A band-filling lower bound for the Hubbard model on the square lattice with diagonal bonds at n = 1

Spin-½ electrons move on an infinite two-dimensional lattice. The bond vectors, in the lattice basis, are of two types:
  α (sides): (1,0), (0,1), with t = 1
  β (diagonals): (1,1), (1,−1), with t = −0.2
Each site has eight bonds.

  H = −Σ_bonds t T_ij + Σ_sites U d_i,

with T_ij = Σ_σ (c†_iσ c_jσ + h.c.), n_i = n_i↑ + n_i↓ and d_i = n_i↑ n_i↓. Here U = 4. There is n = 1 electron per site, and e is the ground-state energy per site. How well does Pauli's principle for the Hubbard operators bound e?

Bounds are rounded outwards (lower ones down, upper ones up). Gaps and percentages come from the printed numbers.

All sites are equivalent, so a ground state averaged over lattice symmetries and spin rotations has ⟨n_iσ⟩ = 1/2. Split c_σ into ξ_σ = c_σ(1 − n_−σ) and η_σ = c_σ n_−σ. Their mean anticommutators are 1/2 and 1/2, with no cross term. On a site Σ_σ η†η = 2d and ξ†η = 0, so for any μ and λ, H − μN is a quadratic form in (ξ, η). Each level ε of the hopping matrix gives it the block [[ε − μ, ε − λ], [ε − λ, ε − μ + 2]]. Since 0 ≤ A†A ≤ {A, A†} for any sum A of these operators, the matching block of occupations lies between 0 and diag(1/2, 1/2). Its least energy f is the sum of the negative eigenvalues of that diagonal matrix times the form's block. They solve E² − τE + D = 0, with τ the product's trace and D its determinant. With both spins,
  e ≥ μ + 2 avg f(ε),
where avg is the mean over the levels.

The band is ε = −2 cos k₁ − 2 cos k₂ + 0.4 cos(k₁ + k₂) + 0.4 cos(k₁ − k₂). Let w sum the products of t over the walks of j steps from the origin to each site. By j:
    1: 1 on (−1,0), (0,−1), (0,1), (1,0); −0.2 on (−1,−1), (−1,1), (1,−1), (1,1). Σw² = 4.16.
    2: 4.16 on (0,0); 2 on 4 sites; 1.08 on 4 sites; −0.8 on 4 sites; −0.4 on 8 sites; 0.04 on 4 sites. Σw² = 41.8176.
    3: 9.72 on 4 sites; −4.8 on (0,0); −3.672 on 4 sites; 3.36 on 8 sites; −2.4 on 4 sites; 1.24 on 4 sites; −1.2 on 4 sites; −0.624 on 8 sites; 0.12 on 8 sites; −0.008 on 4 sites. Σw² = 583.3856.
    4: 41.8176 on (0,0); 28.32 on 4 sites; −19.776 on 4 sites; 19.3984 on 4 sites; −10.784 on 8 sites; 7.9456 on 4 sites; 5.44 on 8 sites; −4.992 on 4 sites; −2.528 on 8 sites; 1.4896 on 4 sites; −0.896 on 8 sites; 0.48 on 4 sites; 0.2464 on 8 sites; −0.032 on 8 sites; 0.0016 on 4 sites. Σw² ≈ 9613.5.
The moment M_j = avg ε^j is (−1)^j w at the start, and M_2j = Σw². These and longer walks give M_1 = 0, M_2 = 4.16, M_3 = 4.8, M_4 = 41.8176, M_5 = 101.76, M_6 = 583.3856, M_7 = 1954.176 and M_8 ≈ 9613.5. Numbers marked ≈ are rounded from exact fractions, which the later steps use.

A site's |t| add up to 4.8, so x = ε/4.8 lies in [−1, 1], and any polynomial p(x) ≤ f there gives a bound. It suffices that p ≤ 0, p ≤ τ and p² − τp + D ≥ 0, which exact root isolation confirms. The mean of x^j is M_j/4.8^j, shown rounded where it is long.
  μ = 0.8, λ = 0: τ = ε + 0.2, D = 0.1ε − 0.24, p = −2.536x² + 2.4x − 0.578, and 0.8 + 2(−0.578 − 2.536 × 13/72) gives e ≥ −1.2718.
  μ = 0.9, λ = −0.2: τ = ε + 0.1, D = −0.05ε − 0.2575, p = 1.452x⁴ + 0.169x³ − 3.305x² + 2.133x − 0.55, and 0.9 + 2(−0.55 − 3.305 × 13/72 + 0.169 × 25/576 + 1.452 × 0.078776) gives e ≥ −1.1501.
  μ = 0.9, λ = −0.2: τ = ε + 0.1, D = −0.05ε − 0.2575, p = −2.867x⁶ − 0.074x⁵ + 4.836x⁴ + 0.366x³ − 4.179x² + 2.08x − 0.496, and 0.9 + 2(−0.496 − 4.179 × 13/72 + 0.366 × 25/576 + 4.836 × 0.078776 − 0.074 × 0.039937 − 2.867 × 0.047699) gives e ≥ −1.0869.
For the last, with each entry rounded from its exact value:
ε | τ | D | roots | f | p
−4.8 | −4.700 | −0.018 | −4.704, 0.004 | −4.704 | −5.078
−3.6 | −3.500 | −0.078 | −3.522, 0.022 | −3.522 | −3.524
−2.4 | −2.300 | −0.138 | −2.358, 0.058 | −2.358 | −2.367
−1.2 | −1.100 | −0.198 | −1.257, 0.157 | −1.257 | −1.265
0 | 0.100 | −0.258 | −0.460, 0.560 | −0.460 | −0.496
1.2 | 1.300 | −0.318 | −0.210, 1.510 | −0.210 | −0.213
2.4 | 2.500 | −0.378 | −0.143, 2.643 | −0.143 | −0.200
3.6 | 3.700 | −0.438 | −0.115, 3.815 | −0.115 | −0.130
4.8 | 4.900 | −0.498 | −0.100, 5.000 | −0.100 | −0.334

Upper bounds come from trial states. Uncorrelated sites, filled at random so as to minimize just the on-site terms, have energy 0. A Hartree–Fock state in a doubled cell (local spins up to 0.35, hardly any net spin) gives e ≤ −0.7969. Separate strips holding 3/4 of the bonds, in matrix-product states of bond dimension 50, give e ≤ −0.7381. A gap is the distance from a lower bound to −0.7969, relative to the energy 0.7969 gained over the uncorrelated sites.

Higher degrees use longer walks:
highest degree allowed | μ | λ | lower bound | gap | seconds
2 | 0.8 | 0 | −1.2718 | 60% | 0.3
4 | 0.9 | −0.2 | −1.1501 | 44% | 0.2
6 | 0.9 | −0.2 | −1.0869 | 36% | 0.2
8 | 0.61 | −0.35 | −1.0533 | 32% | 0.4
12 | 0.72 | −0.31 | −1.0432 | 31% | 0.5
16 | 0.74 | −0.31 | −1.0417 | 31% | 0.7
24 | 0.78 | −0.31 | −1.0410 | 31% | 2

Bounding the two parts of H separately gives −1.6563 for the free band (at degree 24) and 0 for the on-site term, a gap of 108%. The table's last row closes 72% of that. With λ = μ, so that no multiple of ξ†η = 0 is added to H − μ Σ c†c, degree 24 gives −1.3351 in place of −1.0410.

Anderson's bound instead spreads one cell of H − μN over equivalent terms of an operator h on the sites 00 01 02 10 11 12, numbered from 1, and takes its lowest level over all particle numbers. Sites are named by position, so 10 is the site at (1,0). The best weights, at μ = 1.67, round to
  h = −1.07(T_12 + T_23 + T_45 + T_56)/4 − 0.38(T_14 + T_36)/2 − 0.55 T_25 + 0.4(T_15 + T_24 + T_26 + T_35)/4 + 1.27(d_1 + d_3 + d_4 + d_6)/4 + 2.73(d_2 + d_5)/2 − 0.53(n_1 + n_3 + n_4 + n_6)/4 − 1.14(n_2 + n_5)/2.
With 0, 1, 2, … electrons the lowest levels are about 0.00, −1.19, −2.00, −2.31, −2.57, −2.77, −2.951, −2.89, −2.81, −2.51, −2.15, −0.91, 0.66. The proved minimum gives e ≥ −2.9506 + 1.67 = −1.2806.
Below, n varies, and new upper bounds are from mean-field states.
n | separate parts | degree 24 | cluster | upper bound
1/4 | −0.6915 | −0.6787 | −0.7672 | −0.6228
1/2 | −1.1707 | −1.0845 | −1.2158 | −0.9098
3/4 | −1.4765 | −1.2318 | −1.3531 | −0.9214
1 | −1.6563 | −1.0410 | −1.2806 | −0.7969
The cluster never beats the degree-24 bound here.

Result: −1.0410 ≤ e ≤ −0.7969, a gap of 31%. The lower bound comes from band filling at degree 24, by a separate certificate that is not shown.